The mixture A₆B₅ in a one-dimensional trap, with Gaussian forces

Six bosons A of mass 1 and five bosons B of mass 1 move in ℝ, each with p²/2m + ½mx² (ħ = ω = 1). A pair at distance r has V = exp(−r²/4) for AA, V = −exp(−r²/4) for AB and V = 0.5 exp(−r²/4) for BB. E is the ground-state energy.

Bounds, including those on the pairs' levels, are rounded outwards (lower ones down, upper ones up). The gap and percentages come from the printed numbers.

The total mass is 6 + 5 = 11. Post's identity makes H − 1/2 a sum of pair terms ½wp² + ½kr² + V, with k = mm′/11 and w = (m + m′)²/(11mm′). Bazley's projection certifies their levels.
pair | number | k | w | √(wk) | first order | level ≥
AA | 15 | 1/11 | 4/11 | 0.1818 | 0.0909 + 0.8165 | 0.6465
AB | 30 | 1/11 | 4/11 | 0.1818 | 0.0909 − 0.8165 | −0.7823
BB | 10 | 1/11 | 4/11 | 0.1818 | 0.0909 + 0.4082 | 0.4527
So E ≥ 0.5 + 15 × 0.6465 − 30 × 0.7823 + 10 × 0.4527 = −8.7445.

The internal kinetic energy of A₆ and B₅ can be reshared, since any normalized mix of pᵢ − P/N, pⱼ − P′/N′ and two species' relative momentum is conjugate to r, with P and P′ their total momenta. A share s from N bosons of total mass M gives like pairs w = 4s/M, and n unlike pairs √w = Σ√(s(N − 1)²/Mn) + √((M + M′)²/11MM′n). A gives 0.38 (was 6/11) to AA and 0.62 (was 5/11) to AB; B gives 0.88 (was 6/11) to AB and 0.12 (was 5/11) to BB (0.26 s to optimize).
pair | w, rounded down | √(wk) | first order | level ≥
AA | 0.38 × 2/3 ≥ 0.25333 | 0.1518 | 0.0759 + 0.8400 | 0.6237
AB | [√(0.62 × 5/36) + √(0.88 × 8/75) + √(11/900)]² ≥ 0.50463 | 0.2142 | 0.1071 − 0.7933 | −0.7464
BB | 0.12 × 4/5 ≥ 0.096000 | 0.09342 | 0.0467 + 0.4460 | 0.4237
Now E ≥ 0.5 + 15 × 0.6237 − 30 × 0.7464 + 10 × 0.4237 = −8.2995.

From above take exp(−½Σar²), with a = 0.0017 for AA, 0.19 for AB and 0.057 for BB. A pair has ⟨r²⟩ = (1/2)R and ⟨exp(−r²/4)⟩ = (1 + R/4)^(−1/2), where R is its resistance in a network of conductances a. Modes within A have stiffness 6 × 0.0017 + 5 × 0.19 = 0.9602 and within B have stiffness 6 × 0.19 + 5 × 0.057 = 1.425. Energies are rounded up.
pair | R | (1/4)a(1/m + 1/m′) | (1/4)kR | ⟨V⟩ | all such pairs
AA | 2/0.9602 ≈ 2.083 | 0.0009 | 0.0474 | 0.8110 | 12.8895
AB | (5/6)/0.9602 + (4/5)/1.425 + 1/5.700 ≈ 1.605 | 0.0950 | 0.0365 | −0.8447 | −21.3960
BB | 2/1.425 ≈ 1.4035 | 0.0285 | 0.0319 | 0.4302 | 4.9060
With the centre of mass, E ≤ −3.1005.

So −8.2995 ≤ E ≤ −3.1005. The gap 5.1990 is 12% of the trial state's Σ|⟨V⟩| = 41.8, and resharing closed 8% of Post's. Gaussians of the unrounded widths overshoot the reshared levels by totals of 3.9766 for AA, 0.5045 for AB and 0.5550 for BB, leaving 0.1629 for the trial state's extra kinetic energy and rounding. Attraction wins, as E is below the free 5.5. Without the trap this state has internal energy −5.725 or less, so some of the atoms bind by themselves.

Changing only AB gives:
V for AB | A's share to AB | Post | reshared | upper
exp(−r²/4) | 0.44 | 34.119 | 34.265 | 39.826
−0.5 exp(−r²/4) | 0.51 | 4.653 | 4.872 | 9.206
−2 exp(−r²/4) | 0.74 | −36.294 | −35.357 | −29.259